The spatial extent of 2-azabutadiene from energy bounds alone

2-Azabutadiene, C₃H₅N, is the planar all-trans zigzag CH₂–N–CH–CH₂, numbered 1 to 4 in that order. Its chain bonds lie in the yz plane at ±30° to +y, with the even atoms towards +z, and all its angles are 120°. It has C1–N2 = 1.27, N2–C3 = 1.39, C3–C4 = 1.34 and C–H = 1.09 Å. Ĥ is the Coulomb Hamiltonian of 4 π electrons (26 more are frozen) in 4 orbitals: π₁² π₂² of Hartree–Fock (RHF) in cc-pVDZ, and the 2 virtual π combinations closest to the STO-3G space. Its rounded integrals define a finite-basis problem, not the continuum one. Energies are in mEh, with totals counted from E(RHF) = −170.925 Eh. The Fock levels are π₁ −501 (45% on N2), π₂ −339 (42% on C4), π₃ 204 (40% on C1) and π₄ 364 (37% on C3). Percentages are uncertified weights of orbitals on atoms and, below, of vectors in excitations i → a of the RHF determinant (only the largest are listed).

ψ is the lowest of 20 ¹A′ states (in Cs), and A is the spatial extent, Σr² over the 4 active electrons, about the centre of nuclear charge (in a₀²). Operators are projected on these states. Enclose ⟨A⟩ in ψ from the concavity of the lowest energy of Ĥ + λA, using a sharp floor under the second level and these trial states, found anew at each λ in fixed orbitals: Ritz vectors in the Hartree–Fock determinant's Krylov spaces. Bounds are rounded outwards. Widths are taken from the printed bounds; other table entries, intermediate steps and diagnostics use unrounded values.

As exceptions, the worked example's bounds on ⟨A⟩, its δ, each λ* and ratios quoted in the text come from the printed numbers. The Ritz bound U is rounded up, and Temple's L down.

Shell by shell, RHF gives 2×7.405 (π₁) + 2×11.356 (π₂) ≈ 37.52. A's spectrum lies between A₋ = 18 and A₊ = 56.7. With ψ as a trial state, the lowest ¹A′ level of Ĥ + λ(A − 37.5) obeys E₀(λ) ≤ E₀(0) + λ(⟨A⟩ − 37.5). So ⟨A⟩ is enclosed by a Ritz bound U ≥ E₀(0) and Temple's L = E − σ²/(β − E) ≤ E₀(±λ), where E and σ are a trial state's mean energy and spread. β is the second level (at λ = 0, 22% π₂² → π₃²) rounded down, and is proved by an untimed Cholesky factorization after lifting the lowest state. λ is in mEh per a₀².

Krylov 4 (4 functions) has U = −55.099. At λ = 1, L = −55.0481 − 6.7826²/(286 + 55.0481) > −55.184, so ⟨A⟩ ≥ 37.5 + (−55.184 + 55.099)/1 ≈ 37.41. At λ = −1, L = −55.3437 − 6.8130²/(287 + 55.3437) ≈ −55.480, so ⟨A⟩ ≤ 37.5 + (−55.099 + 55.480)/1 ≈ 37.89.
λ | E | σ | β | L | ⟨A⟩
−5 | −58.248 | 6.86 | 287 | −58.385 | ≤ 38.16
−2 | −55.781 | 6.82 | 287 | −55.917 | ≤ 37.91
−1 | −55.344 | 6.81 | 287 | −55.480 | ≤ 37.89
−0.5 | −55.197 | 6.81 | 287 | −55.333 | ≤ 37.97
−0.2 | −55.133 | 6.80 | 287 | −55.268 | ≤ 38.35
0 | −55.099 | 6.80 | 287 | −55.235 | –
0.2 | −55.074 | 6.80 | 287 | −55.209 | ≥ 36.95
0.5 | −55.050 | 6.79 | 287 | −55.185 | ≥ 37.32
1 | −55.048 | 6.78 | 286 | −55.184 | ≥ 37.41
2 | −55.191 | 6.76 | 286 | −55.325 | ≥ 37.38
5 | −56.786 | 6.68 | 285 | −56.918 | ≥ 37.13

Summed over excited states, the uncertified curvature −E₀″(0) is χ = 2×6.90²/526 (54% π₁ → π₃) + 2×1.30²/654 (76% π₁ → π₄) + … ≈ 0.193. If the uncertainty δ = U − L(0) = 0.136 and χ stayed constant, ±λ would give a width of 2δ/λ + χλ, which is least, 0.46, at λ* = √(0.272/0.193) ≈ 1.2. Of the actual 0.48, rounding aside, about 42% comes from curvature, 30% from the errors of L and the rest from the error of U.

For each trial space, trying round λ in a range set by λ*, the excitation gap and A's spread, and with the width in units of 0.126, the distance from RHF's 37.521 to the uncertified true 37.647:
trial | dimension | ms each | δ | λ* | best λ tried | lower | upper | width
RHF | 1 | <0.1 | 140 | 38 | ±20 | 23 | 51 | 220
Krylov 2 | 2 | 0.1 | 14 | 12 | ±10 | 34.9 | 40.4 | 44
Krylov 4 | 4 | 0.2 | 0.14 | 1.2 | ±1 | 37.41 | 37.89 | 3.8
Krylov 6 | 6 | 0.4 | 0.0067 | 0.26 | ±0.2 | 37.59 | 37.70 | 0.87
Krylov 8 | 8 | 0.5 | 4.8×10⁻⁵ | 0.022 | ±0.02 | 37.6429 | 37.6517 | 0.070

From Krylov 4 to Krylov 8, δ shrinks 2900-fold and the width 55-fold. The RHF value, 37.5206005, is first excluded by Krylov 6, and Krylov 8 proves that correlation in this space raises ⟨A⟩ by 0.1222 to 0.1311 a₀². Of the uncertified shift, 0.126, changes of occupation (chiefly π₁ −0.059, π₂ −0.090, π₃ +0.093 and π₄ +0.055) supply −0.016. The other 0.142 is off-diagonal, A_pq times the density matrix, with its largest terms from π₁–π₃ (2×4.37×0.0224 ≈ 0.20) and π₂–π₄ (2×4.52×(−0.00481) ≈ −0.043).

Varying C1–N2, with new orbitals but λ kept near its best value above, Krylov 8 gives:
C1–N2 | RHF value | β − U | δ | λ | lower | upper
1.10 Å | 35.12 | 429 | 1.6×10⁻⁵ | ±0.01 | 35.1805 | 35.1854
1.27 Å | 37.52 | 342 | 4.8×10⁻⁵ | ±0.02 | 37.6429 | 37.6517
1.40 Å | 39.36 | 291 | 0.00020 | ±0.05 | 39.542 | 39.562
1.50 Å | 40.75 | 260 | 0.00063 | ±0.1 | 41.001 | 41.038

So ⟨A⟩ rises at each step from 1.10 Å to 1.50 Å.